At which order in the interaction does each density-matrix bound fail? AlNC, (4e, 6o)

The model geometry is linear, with these bond lengths in Å: Al–N 1.87; C–N 1.18. H is the Coulomb Hamiltonian of 4 electrons in the 6 active orbitals of a ¹A₁ CASSCF/cc-pVDZ solution, with 11 inner orbitals (9 a₁, 1 b₁, 1 b₂) kept full. The orbitals listed are the canonical Hartree–Fock orbitals of this H. This finite model is defined by its integrals in double precision, and its lower bounds say nothing about the continuum.

Orbitals (C2v labels; main atomic weights; outer means beyond the valence shells):
1 (b₁), 2 (b₂): π(C–N); N 2p 66%, C 2p 30%
3 (b₁), 4 (b₂): π*(C–N); C 2p 65%, N 2p 25%
5 (b₁), 6 (b₂): outer N pπ

The determinant Φ with occupations |220000⟩ lies at −334.2445 hartree. E is H's lowest singlet eigenvalue, in millihartree (mEh) from there, and −E will be called the correlation energy. Now let F be Φ's Fock operator and H(λ) = F + λ(H − F), with integrals again in double precision. E(λ) is its lowest singlet eigenvalue minus ⟨Φ|H(λ)|Φ⟩. How do the lower bounds on E(λ)/λ² depend on λ?

Energy bounds are rounded outwards (lower ones down, upper ones up). The gaps and percentages that follow come from the printed numbers.

⟨H⟩ is linear in the one- and two-electron density matrices (the moments), so its minimum under conditions that every state obeys is a lower bound, here certified in interval arithmetic. The minimizing moments are called the optimum. With annihilators a, occupations n = a†a and their total N, ⟨B†B⟩ ≥ 0 for any linear combination B of monomials aa (D), a†a† (Q) or a†a (G). For aaa (T1) or a†aa (T2), the three-electron terms cancel in ⟨B†B + BB†⟩ ≥ 0. The moments are spin-invariant, and obey the sum rules ⟨X(N − 4)⟩ = ⟨XS_z⟩ = 0 for X = 1 or a†a.

The orbital energies are −490, −490, 312, 312, 728, 728 mEh. As λ → 0, E/λ² tends to the MP2 energy. In it, moving electrons i,j → a,b gives −c(x² + y² − xy)/Δ, with the repulsion integrals x = (i,a|j,b) and y = (i,b|j,a), the rise Δ in orbital energies, and c = 1, 2 or 4 orderings of the indices. The largest terms are:
1,2 → 3,4: (1,3|2,4) = −100 and (1,4|2,3) = −12, so −4×(100² + 12² − 100×12)/1604 = −22.3
1,1 → 3,3: (1,3|1,3) = 125, so −125²/1604 = −9.7
2,2 → 4,4: (2,4|2,4) = 125, so −125²/1604 = −9.7
1,2 → 5,6: (1,5|2,6) = −81 and (1,6|2,5) = −10, so −4×(81² + 10² − 81×10)/2436 = −9.6
1,1 → 5,5: (1,5|1,5) = 102, so −102²/2436 = −4.3
2,2 → 6,6: (2,6|2,6) = 102, so −102²/2436 = −4.3
1,2 → 3,6: (1,3|2,6) = −27 and (1,6|2,3) = −3, so −4×(27² + 3² − 27×3)/2020 = −1.3
From unrounded integrals, all terms add up to −64.86 (uncertified).

Bounds on E/λ², from above by the numerically exact full-CI state Ψ, with each gap as a share of that correlation energy. Pauli caps each spin orbital at one electron, and – was not solved.
λ | weight of Φ | upper | D+Pauli | DQ | DG | DQG | DQG+T1 | DQG+T1+T2
1/32 | 0.99997 | −65.1525 | −1589 (2339%) | −191.4 (194%) | −66.217 (1.6%) | −65.414 (0.40%) | −65.1874 (0.054%) | –
1/16 | 0.99986 | −65.4508 | −885 (1252%) | −193.2 (195%) | −66.531 (1.7%) | −65.717 (0.41%) | −65.4909 (0.061%) | –
1/8 | 0.9994 | −66.0638 | −535 (710%) | −196.8 (198%) | −67.185 (1.7%) | −66.348 (0.43%) | −66.1237 (0.091%) | −66.0642 (0.00061%)
1/4 | 0.9976 | −67.3586 | −365 (442%) | −204.3 (203%) | −68.600 (1.8%) | −67.724 (0.54%) | −67.4979 (0.21%) | −67.3611 (0.0037%)
1/2 | 0.9894 | −70.2533 | −292 (316%) | −220.9 (214%) | −71.916 (2.4%) | −70.980 (1.0%) | −70.734 (0.68%) | −70.2747 (0.030%)
1 | 0.947 | −77.594 | −286 (269%) | −260.0 (235%) | −80.99 (4.4%) | −80.17 (3.3%) | −79.66 (2.7%) | −77.829 (0.30%)
2 | 0.501 | −108.08 | −361 (234%) | −361 (234%) | −121.38 (12%) | −119.95 (11%) | −119.31 (10%) | −113.92 (5.4%)
−1/2 | 0.9920 | −60.8104 | −369 (507%) | −165.8 (173%) | −61.993 (1.9%) | −61.365 (0.91%) | −61.142 (0.55%) | −60.8184 (0.013%)
−1 | 0.971 | −57.7459 | −257.2 (345%) | −147.1 (155%) | −59.440 (2.9%) | −59.010 (2.2%) | −58.766 (1.8%) | −57.7960 (0.087%)
seconds at λ = 1 | – | – | 0.01 | 0.02 | 0.04 | 0.04 | 0.07 | 0.4

If a gap in E goes as λᵖ, then doubling λ multiplies the gap in E/λ² by 2ᵖ⁻².
conditions | λ | p
D+Pauli | 1/32 to 1/16 | 2 + log₂(819.5492/1523.8475) = 1.1
DQ | 1/32 to 1/16 | 2 + log₂(127.7492/126.2475) = 2.0
DG | 1/32 to 1/16 | 2 + log₂(1.0802/1.0645) = 2.0
DQG | 1/32 to 1/16 | 2 + log₂(0.2662/0.2615) = 2.0
DQG+T1 | 1/32 to 1/16 | 2 + log₂(0.0401/0.0349) = 2.2
DQG+T1+T2 | 1/4 to 1/2 | 2 + log₂(0.0214/0.0025) = 5.1
To judge by these couplings: D+Pauli fails already at first order; DQ, DG, DQG and DQG+T1 get the second-order (MP2) term wrong; DQG+T1+T2 has an error that falls much faster than λ².

An eigenvalue is the least value of a condition's mean square over B with coefficients of norm 1. These are uncertified, like the moments below (– if above −10⁻⁵).
λ | 1/8 | 1/4 | 1/2 | 1 | 2 | −1/2 | −1
G at the DQ optimum | −0.0060 | −0.026 | −0.11 | −0.45 | −1.0 | −0.061 | −0.17
T1 at the DQG optimum | −0.00001 | −0.00005 | −0.00025 | −0.0012 | −0.021 | −0.00009 | −0.00030
T2 at the DQG optimum | −0.00002 | −0.00007 | −0.00037 | −0.0019 | −0.048 | −0.00014 | −0.00067

At λ = 1/4, the DQ optimum violates G, for example on orbitals 1, 2 [π(C–N)] and 3, 4 [π*(C–N)]. Take B₁ = a†₄↑a₂↑, B₂ = a†₃↓a₁↓ and B₃ = a†₁↑a₃↑.
rounded mean of | Ψ | DQ
B₁†B₁ = n₂↑(1−n₄↑) = n₂↑ − n₂↑n₄↑ | 0.9988 | 0.9962
B₂†B₂ = n₁↓(1−n₃↓) = n₁↓ − n₁↓n₃↓ | 0.9988 | 0.9962
B₃†B₃ = (1−n₁↑)n₃↑ = n₃↑ − n₁↑n₃↑ | 0.0009 | 0.0029
B₁†B₂ = a†₂↑a₄↑a†₃↓a₁↓ = −a†₂↑a†₃↓a₄↑a₁↓ | −0.0006 | 0.0000
B₁†B₃ = a†₂↑a₄↑a†₁↑a₃↑ = a†₁↑a†₂↑a₄↑a₃↑ | 0.0138 | 0.0526
B₂†B₃ = a†₁↓a₃↓a†₁↑a₃↑ = a†₁↑a†₁↓a₃↓a₃↑ | −0.0206 | −0.0539
For B = B₁ − B₂ − 14B₃, the last column gives ⟨B†B⟩ = 0.9962 + 0.9962 + 196×0.0029 − 2×0.0000 − 28×0.0526 − 28×0.0539 = −0.4212, against 1.2120 in Ψ.

At λ = 1/4, the DQG optimum violates T1, for example on orbitals 1, 2 [π(C–N)], 3, 4 [π*(C–N)] and 5 [outer N pπ]. Take B₁ = a₅↓a₅↑a₃↑, B₂ = a₅↑a₁↓a₁↑, B₃ = a₄↓a₂↑a₁↑ and B₄ = a₃↑a₁↓a₁↑, with {B₁†, B₃} = 0 (braces are anticommutators).
rounded mean of | Ψ | DQG
{B₁†, B₁} = n₃↑n₅↑n₅↓ + (1−n₃↑)(1−n₅↑)(1−n₅↓) = 1 − n₃↑ − n₅↑ − n₅↓ + n₃↑n₅↑ + n₃↑n₅↓ + n₅↑n₅↓ | 0.998636 | 0.998656
{B₂†, B₂} = n₁↑n₁↓n₅↑ + (1−n₁↑)(1−n₁↓)(1−n₅↑) | 0.000451 | 0.000467
{B₃†, B₃} = n₁↑n₂↑n₄↓ + (1−n₁↑)(1−n₂↑)(1−n₄↓) | 0.000465 | 0.000463
{B₄†, B₄} = n₁↑n₁↓n₃↑ + (1−n₁↑)(1−n₁↓)(1−n₃↑) | 0.000149 | 0.000153
{B₁†, B₂} = −[n₅↑ + (1−n₅↑)]a†₃↑a†₅↓a₁↓a₁↑ = −a†₃↑a†₅↓a₁↓a₁↑ | 0.004307 | 0.004213
{B₁†, B₄} = [n₃↑ + (1−n₃↑)]a†₅↑a†₅↓a₁↓a₁↑ = a†₅↑a†₅↓a₁↓a₁↑ | −0.010884 | −0.011610
{B₂†, B₃} = [n₁↑ + (1−n₁↑)]a†₁↓a†₅↑a₄↓a₂↑ = a†₁↓a†₅↑a₄↓a₂↑ | −0.000019 | −0.000013
{B₂†, B₄} = [n₁↑n₁↓ − (1−n₁↑)(1−n₁↓)]a†₅↑a₃↑ = −(1 − n₁↑ − n₁↓)a†₅↑a₃↑ | −0.000134 | −0.000138
{B₃†, B₄} = [n₁↑ + (1−n₁↑)]a†₂↑a†₄↓a₃↑a₁↓ = a†₂↑a†₄↓a₃↑a₁↓ | −0.000062 | −0.000073
For B = B₁ + 15B₂ + 12B₃ + 77B₄, the last column gives ⟨B†B + BB†⟩ = 0.998656 + 225×0.000467 + 144×0.000463 + 5929×0.000153 + 30×0.004213 − 154×0.011610 − 360×0.000013 − 2310×0.000138 − 1848×0.000073 = −0.042374, against 0.072610 in Ψ.

At λ = 2, the DQ optimum violates G, for example on orbitals 1, 2 [π(C–N)] and 3, 4 [π*(C–N)]. Take B₁ = a†₃↓a₄↓ and B₂ = a†₁↑a₂↑.
rounded mean of | Ψ | DQ
B₁†B₁ = (1−n₃↓)n₄↓ = n₄↓ − n₃↓n₄↓ | 0.201 | 0.105
B₂†B₂ = (1−n₁↑)n₂↑ = n₂↑ − n₁↑n₂↑ | 0.218 | 0.060
B₁†B₂ = a†₄↓a₃↓a†₁↑a₂↑ = a†₁↑a†₄↓a₃↓a₂↑ | 0.143 | 0.653
In the last column the cross term's size exceeds the Cauchy–Schwarz limit √(0.105×0.060) = 0.079. For B = B₁ − B₂, ⟨B†B⟩ = 0.105 + 0.060 − 2×0.653 = −1.141, against 0.133 in Ψ.

At λ = 2, the DQG optimum violates T2, for example on orbitals 1 [π(C–N)], 3, 4 [π*(C–N)] and 6 [outer N pπ]. Take B₁ = a†₆↓a₄↑a₃↑, B₂ = a†₆↓a₆↑a₁↑ and B₃ = a†₆↓a₆↑a₃↑.
rounded mean of | Ψ | DQG
{B₁†, B₁} = n₃↑n₄↑(1−n₆↓) + (1−n₃↑)(1−n₄↑)n₆↓ = n₆↓ + n₃↑n₄↑ − n₃↑n₆↓ − n₄↑n₆↓ | 0.0380 | 0.0492
{B₂†, B₂} = n₁↑n₆↑(1−n₆↓) + (1−n₁↑)(1−n₆↑)n₆↓ | 0.0242 | 0.0194
{B₃†, B₃} = n₃↑n₆↑(1−n₆↓) + (1−n₃↑)(1−n₆↑)n₆↓ | 0.0218 | 0.0117
{B₁†, B₂} = [(1−n₆↓) + n₆↓]a†₃↑a†₄↑a₆↑a₁↑ = a†₃↑a†₄↑a₆↑a₁↑ | −0.0045 | −0.0228
{B₁†, B₃} = [n₃↑(1−n₆↓) − (1−n₃↑)n₆↓]a†₄↑a₆↑ = (n₃↑ − n₆↓)a†₄↑a₆↑ | 0.0017 | −0.0081
{B₂†, B₃} = [n₆↑(1−n₆↓) − (1−n₆↑)n₆↓]a†₁↑a₃↑ = (n₆↑ − n₆↓)a†₁↑a₃↑ | −0.0059 | −0.0092
For B = B₁ + 2B₂ + 2B₃, the last column gives ⟨B†B + BB†⟩ = 0.0492 + 4×0.0194 + 4×0.0117 − 4×0.0228 − 4×0.0081 − 8×0.0092 = −0.0236, against 0.1636 in Ψ.

The DQ gap is 54 times the DG gap with repulsion (λ = 1), and 53 times it with attraction (λ = −1).